Lower bounds from smaller clusters, for charges (+4, −1, −1, −1) of masses (1, 1, 1, 1)

Four point charges move in continuous three-dimensional space, with H = Σ pᵢ²/2mᵢ + Σᵢ<ⱼ qᵢqⱼ/rᵢⱼ and ħ = 1. Particles 1 to 4 have charges +4, −1, −1, −1 and masses 1, 1, 1, 1. E is the bottom of the spectrum, at zero total momentum. No exclusion principle is imposed, as if identical particles were bosons or all had different internal states. Labels such as 12 name groups of particles. Bound E by splitting H.

Bounds are rounded outwards (lower ones down, upper ones up). Gaps, and percentages of them, come from the printed numbers.

If H is split into pieces, E is at least the sum of their ground energies. An attraction −g/r with kinetic energy νk²/2, where the momentum k is conjugate to the separation, has the ground energy −g²/(2ν). An isolated pair has ν = 1/mᵢ + 1/mⱼ:
attracting pairs | g | ν | energy alone
12, 13, 14 | 4 | 2 | −4

Drop the repulsions (23, 24, 34) and divide each particle's kinetic energy equally among its attractions. Rounded down, the pairs get ν₁₂ = ν₁₃ = ν₁₄ = 4/3, so E ≥ −½[3 × 16/(4/3)] = −18.000. Tuning the shares was found to gain under 1%.

At zero total momentum p₁ can be eliminated, and any combination Σcₙpₙ with cⱼ − cᵢ = 1 (and c₁ = 0) is conjugate to the separation of i and j. A semidefinite program picks
k₁₂ = p₂ + 0.25p₃ + 0.25p₄, ν₁₂ = 1.777
k₁₃ = 0.25p₂ + p₃ + 0.25p₄, ν₁₃ = 1.777
k₁₄ = 0.25p₂ + 0.25p₃ + p₄, ν₁₄ = 1.777
To three decimals, Σνk² is 1.999p₂² + 1.999p₃² + 1.999p₄² + 1.999p₂·p₃ + 1.999p₂·p₄ + 1.999p₃·p₄, and twice the kinetic energy is 2p₂² + 2p₃² + 2p₄² + 2p₂·p₃ + 2p₂·p₄ + 2p₃·p₄. Unrounded, the latter minus the former is positive semidefinite. So E ≥ −½[3 × 16/1.777] ≥ −13.506.

A triple can also keep part of a repulsion. Each takes a positive part of the kinetic form, which fixes its three ν (rounded here, with their shares of the isolated values; the rest of each is spent in triples that lack that pair). Its energy is at least inf (hφ)/φ for its Hamiltonian h and any φ > 0 (Barta). Here log φ is a polynomial of 255 terms in compactified distances, and Bernstein expansions verify the infimum. With optimized shares:
123 (and likewise 124, 134): potential −2/r₁₂ − 2/r₁₃ + 1/r₂₃, with ν₁₂ = 0.9727 (49%), ν₁₃ = 0.9727 (49%), ν₂₃ = 0.7712 (39%). Its pair 12 alone would have −2.056, and the triple is above −3.0754.
So E ≥ −3 × 3.0754 ≥ −9.227.

From above, 200 correlated Gaussians give E ≤ −9.084, in ball arithmetic. Relative to that energy:
pieces | E ≥ | gap | seconds
pairs, equal shares | −18.000 | 98% | –
pairs, mixed momenta | −13.506 | 49% | 0.02
triples | −9.227 | 1.6% | 16
Thus −9.227 ≤ E ≤ −9.084, from the row for triples. Triples close 97% of the gap that pairs leave.

The rest is uncertified. The triples' own trial energies add up to −9.205, so up to about 15% of their gap comes from bounding them, and the rest from the splitting. With the repulsions dropped, the best triples would give about −13.4. In the Gaussian state the repulsion is 3.54 (23, 24, 34), or 80% of the pairs' gap of 4.422.

The relaxations' optimal ⟨1/r⟩, beside the Gaussian state's:
pairs | coupling | pairs' optimum | triples' optimum | Gaussians
12, 13, 14 | −4 | 2.25 | 1.8 | 1.81
23, 24, 34 | +1 | dropped | 1.1 | 1.18